Frustrating spins 2 on an edge-capped tetrahedron

All 5 sites have spin s = 2. H = Σ J Sᵢ·Sⱼ over 8 bonds:
J = 2 on 1–2
J = 1 on 2–3, 2–4, 2–5
J = x on 1–3, 1–4, 1–5, 3–4
As x rises from 0, bound the first point x* at which the ground state's total spin changes.

Bounds are rounded outwards (lower ones down, upper ones up), and the intercepts and slopes of the states' lines are rounded up. Percentages come from the printed bounds.

Write H = A + xB. For x ≤ 0, Lieb–Mattis applies to the sublattices {1,3,4,5} and {2}, of spins 4×2 = 8 and 2, so S = 6. Let E be the lowest energy with S = 6, and F that of the other 10 sectors. Certified diagonalization (<0.1 s) gives, at x = 0:
S | multiplets | energy ≥ | slope ⟨B⟩ ≤
2 | 65 | −15.222 | −2.157
3 | 70 | −17.046 | 0.824
4 | 64 | −18.919 | 4.816
5 | 51 | −20.820 | 9.814
6 | 35 | −22.742 | 15.815
7 | 20 | −14.182 | 15.660
8 | 10 | −4.261 | 15.588
9 | 4 | 7.101 | 15.675
The 3 sectors left out have energy ≥ −13.486.

Split B into solvable pieces, with S(…) summing spins:
  0.5 S(1,3,4)² ≥ 0
  S₁·S₅ ≥ −2×(2 + 1) = −6
Subtract the squares' s(s+1) terms, 1.5×6 = 9. So B ≥ −6 − 9 = −15. By Weyl, F ≥ −20.82 − 15x while E's state at x = 0 gives E ≤ −22.741 + 15.815x, so x* ≥ 1.921/30.815 ≥ 0.0623.

E and F are concave, so they lie above their chords and below their states' lines ⟨A⟩ + x⟨B⟩. The spin holds while one of E's lines is under F's chords, and has changed once one of F's lines is under E's chords. A coarse scan first finds the spin changed at x = 0.5, so start there.
x = 0.5: E ≥ −14.894 with line −22.64 + 15.493x, and F ≥ −16.688 (S = 3) with line −16.958 + 0.542x.
  −22.741 + 15.815x minus F's chord is −1.921 at 0 and 1.8545 at 0.5, so x* ≥ 0.5×1.921/3.7755 ≥ 0.254.
  S = 5's line from x = 0, −20.819 + 9.814x, minus E's chord is 1.923 at 0 and −1.018 at 0.5, so x* ≤ 0.5×1.923/2.941 ≤ 0.327.
x = 0.3: E ≥ −18.014 with line −22.718 + 15.684x, and F ≥ −17.893 (S = 5) with line −20.797 + 9.684x.
  [0, 0.3] is safe: at worst, at 0.3, −18.012 < −17.893.
  −22.718 + 15.684x minus F's chord is −0.1198 at 0.3 and 1.812 at 0.5, so x* ≥ 0.3 + 0.2×0.1198/1.9318 ≥ 0.3124.
  −20.797 + 9.684x minus E's chord is 0.1222 at 0.3 and −1.061 at 0.5, so x* ≤ 0.3 + 0.2×0.1222/1.1832 ≤ 0.3207.
x = 0.325: E ≥ −17.6219 with line −22.7133 + 15.6661x, and F ≥ −17.6506 (S = 5) with line −20.7924 + 9.6672x.
  −22.7133 + 15.6661x minus F's chord is −0.12047 at 0.3 and 0.0287825 at 0.325, so x* ≥ 0.3 + 0.025×0.12047/0.1492525 ≥ 0.3201.
  −20.7924 + 9.6672x minus E's chord is 0.12176 at 0.3 and −0.02866 at 0.325, so x* ≤ 0.3 + 0.025×0.12176/0.15042 ≤ 0.3203.

So 0.3201 ≤ x* ≤ 0.3203. The width is 0.062% of the lower end, and Weyl's bound reached 19% of that end. To first order in x, S = 5 would cross at (−20.82 + 22.742)/(15.815 − 9.814) ≈ 0.320. Classical spins start to cant near 0.333. Further diagonalization finds a ground state with S = 5 at x = 0.321; S = 3 at x = 0.5; S = 1 or 2 (tied to rounding) at x = 1; S = 1 at x = 1.5; S = 1 or 2 (tied to rounding) at x = 2; S = 1 at x = 3; S = 0 at x = 5 and 10.